A sum of squares for a Kitaev–Γ model on a tetrahedron

Each site has a spin ½ with Pauli matrices X, Y, Z, and a string is a product of these. Enclose the lowest eigenvalue E₀ of
  (a) H = −2Z₁Z₂ − 2X₁X₃ − 2Y₁Y₄ − 2Y₂Y₃ − 2X₂X₄ − 2Z₃Z₄ + X₁Y₂ + Y₁X₂ + Y₁Z₃ + Z₁Y₃ + X₁Z₄ + Z₁X₄ + X₂Z₃ + Z₂X₃ + Y₂Z₄ + Z₂Y₄ + X₃Y₄ + Y₃X₄
  (b) H = −3X₁X₂ − 3Y₁Y₃ − 3Z₁Z₄ − 3Z₂Z₃ − 3Y₂Y₄ − 3X₃X₄ + 2Y₁Z₂ + 2Z₁Y₂ + 2X₁Z₃ + 2Z₁X₃ + 2X₁Y₄ + 2Y₁X₄ + 2X₂Y₃ + 2Y₂X₃ + 2X₂Z₄ + 2Z₂X₄ + 2Y₃Z₄ + 2Z₃Y₄

Bounds are rounded outwards (lower ones down, upper ones up). Percentages come from the rounded numbers as printed.

(a) Giving each term its own lowest eigenvalue, E₀ ≥ −24. The aim is to write the energy as a constant plus squares A†A, whose means cannot be negative. H is unchanged by the site permutations (1 2)(3 4) and (1 3)(2 4). Average the ground state over the group that these generate, and write ≃ between operators that then have equal means. Then H ≃ −4Z₁Z₂ − 4X₁X₃ − 4Y₁Y₄ + 4Y₁X₂ + 4Y₁Z₃ + 4Z₁X₄. In A†A, two strings with real coefficients leave a cross term only if they commute, and a relative factor i reverses that. Take
  A₁ = 8 − 4Z₁Z₂ − 4X₁X₃ − 4Y₂Y₃ − X₁Y₂ + 3Y₁X₂ + 3Y₁Z₃ − Z₁Y₃ + 2X₂Z₃ − Z₂X₃ − iZ₁X₂X₃ − iY₁Y₂X₃ + iX₁Z₂Z₃ − iZ₁Y₂Z₃ + iX₁X₂Y₃ + iY₁Z₂Y₃
    A₁†A₁ = 143 − 60Z₁Z₂ − 60X₁X₃ − 56Y₂Y₃ − 30X₁Y₂ + 90Y₁X₂ + 90Y₁Z₃ − 30Z₁Y₃ + 80X₂Z₃ − 20Z₂X₃ ≃ 143 − 60Z₁Z₂ − 60X₁X₃ − 56Y₁Y₄ + 60Y₁X₂ + 60Y₁Z₃ + 60Z₁X₄
Let W = A₁†A₁, and compare it with the energy term by term:
operator | coefficient in W | in 15H
Z₁Z₂ | −60 | −60
X₁X₃ | −60 | −60
Y₁Y₄ | −56 | −60
Y₁X₂ | 60 | 60
Y₁Z₃ | 60 | 60
Z₁X₄ | 60 | 60
1 | 143 | 0
So 15H ≃ W − 143 − 4Y₁Y₄. As ⟨W⟩ ≥ 0 and no string's mean exceeds 1 in size, E₀ ≥ (−143 − 4)/15 = −49/5 = −9.8.

For an upper bound, start from the state with Y₁X₂ = X₃Y₄ = −1, Z₁Z₂ = Z₃Z₄ = 1. With c = cos θ and s = sin θ, U = exp(iθG/2) has U†PU = cP + i·sPG if P anticommutes with G. Apply U in turn for
  G = X₂X₃Z₄, c₁ = 24/25, s₁ = −7/25
  G = Z₁X₂X₃, c₂ = 24/25, s₂ = −7/25
  G = X₁Z₂Y₄, c₃ = 24/25, s₃ = 7/25
  G = Y₂Z₃Y₄, c₄ = 24/25, s₄ = 7/25
Only products of the fixed strings have nonzero means in the starting state, so ⟨Z₁Z₂⟩ = ⟨Z₃Z₄⟩ = c₁c₂c₃c₄ = 331776/390625, ⟨X₁X₃⟩ = −s₂c₄ − s₁c₂s₃s₄ = 113232/390625, ⟨Y₁Y₄⟩ = c₁c₂s₃ = 4032/15625, ⟨Y₂Y₃⟩ = c₁s₄ = 168/625, ⟨X₂X₄⟩ = −s₁ = 7/25, ⟨X₁Y₂⟩ = −c₁c₃ = −576/625, ⟨Y₁X₂⟩ = −c₂c₄ + s₁s₂s₃s₄ = −357599/390625, ⟨Y₁Z₃⟩ = ⟨Z₁Y₃⟩ = ⟨X₁Z₄⟩ = ⟨Z₁X₄⟩ = ⟨X₂Z₃⟩ = ⟨Z₂X₃⟩ = ⟨Y₂Z₄⟩ = ⟨Z₂Y₄⟩ = 0, ⟨X₃Y₄⟩ = −c₁c₄ = −576/625, ⟨Y₃X₄⟩ = −c₂c₃ = −576/625. This gives ⟨H⟩ = −2·(331776/390625) − 2·(113232/390625) − 2·(4032/15625) − 2·(168/625) − 2·(7/25) − 2·(331776/390625) − 576/625 − 357599/390625 − 576/625 − 576/625 ≤ −9.2710.

Hence −9.8 ≤ E₀ ≤ −9.2710, a gap of 5.7% of the trial energy's depth below the spectrum's mean (at 0). Numerically (uncertified) E₀ ≈ −9.5440, so the upper bound has 52% of the slack.

(b) Term by term, E₀ ≥ −42. Average as before. Then H ≃ −6X₁X₂ − 6Y₁Y₃ − 6Z₁Z₄ + 8Y₁Z₂ + 8Z₁X₃ + 8Y₁X₄. Take
  A₁ = 10 − 6X₁X₂ − 6Y₁Y₃ − 6Z₂Z₃ − 2Y₁Z₂ + 4Z₁Y₂ − 2X₁Z₃ + 3Z₁X₃ − 2X₂Y₃ + 4Y₂X₃ + 2iY₁X₂X₃ − 2iX₁Z₂X₃ + 2iZ₁X₂Z₃ + 2iY₁Y₂Z₃ − 2iZ₁Z₂Y₃ − 2iX₁Y₂Y₃
    A₁†A₁ = 285 − 108X₁X₂ − 100Y₁Y₃ − 108Z₂Z₃ − 60Y₁Z₂ + 200Z₁Y₂ − 44X₁Z₃ + 188Z₁X₃ − 60X₂Y₃ + 200Y₂X₃ ≃ 285 − 108X₁X₂ − 100Y₁Y₃ − 108Z₁Z₄ + 140Y₁Z₂ + 144Z₁X₃ + 140Y₁X₄
Let W = A₁†A₁:
operator | in W | in 18H
X₁X₂ | −108 | −108
Y₁Y₃ | −100 | −108
Z₁Z₄ | −108 | −108
Y₁Z₂ | 140 | 144
Z₁X₃ | 144 | 144
Y₁X₄ | 140 | 144
1 | 285 | 0
So 18H ≃ W − 285 − 8Y₁Y₃ + 4Y₁Z₂ + 4Y₁X₄. Thus E₀ ≥ (−285 − 8 − 4 − 4)/18 = −301/18 ≥ −16.7223.

For an upper bound, start from the state with Z₂Z₃ = Z₁Z₄ = 1, X₂Y₃ = Y₁X₄ = −1. Apply U in turn for
  G = X₁Y₃Z₄, c₁ = 24/25, s₁ = 7/25
  G = Z₂Y₃Y₄, c₂ = 24/25, s₂ = 7/25
  G = Z₁X₃Y₄, c₃ = 24/25, s₃ = −7/25
  G = Z₁X₂X₄, c₄ = 24/25, s₄ = −7/25
Then ⟨X₁X₂⟩ = −c₂s₄ = 168/625, ⟨Y₁Y₃⟩ = s₁c₄ + c₁s₂s₃s₄ = 113232/390625, ⟨Z₁Z₄⟩ = ⟨Z₂Z₃⟩ = c₁c₂c₃c₄ = 331776/390625, ⟨Y₂Y₄⟩ = s₂ = 7/25, ⟨X₃X₄⟩ = −c₁c₂s₃ = 4032/15625, ⟨Y₁Z₂⟩ = ⟨Z₁Y₂⟩ = ⟨X₁Z₃⟩ = ⟨Z₁X₃⟩ = ⟨X₂Z₄⟩ = ⟨Z₂X₄⟩ = ⟨Y₃Z₄⟩ = ⟨Z₃Y₄⟩ = 0, ⟨X₁Y₄⟩ = −c₁c₃ = −576/625, ⟨Y₁X₄⟩ = −c₂c₄ = −576/625, ⟨X₂Y₃⟩ = −c₂c₃ = −576/625, ⟨Y₂X₃⟩ = −c₁c₄ + s₁s₂s₃s₄ = −357599/390625. This gives ⟨H⟩ = −3·(168/625) − 3·(113232/390625) − 3·(331776/390625) − 3·(331776/390625) − 3·(7/25) − 3·(4032/15625) + 2·(−576/625) + 2·(−576/625) + 2·(−576/625) + 2·(−357599/390625) ≤ −15.7467.

Hence −16.7223 ≤ E₀ ≤ −15.7467, a gap of 6.2% of the trial energy's depth below the spectrum's mean (at 0). Numerically E₀ ≈ −16.0794, so the lower bound has 66% of the slack.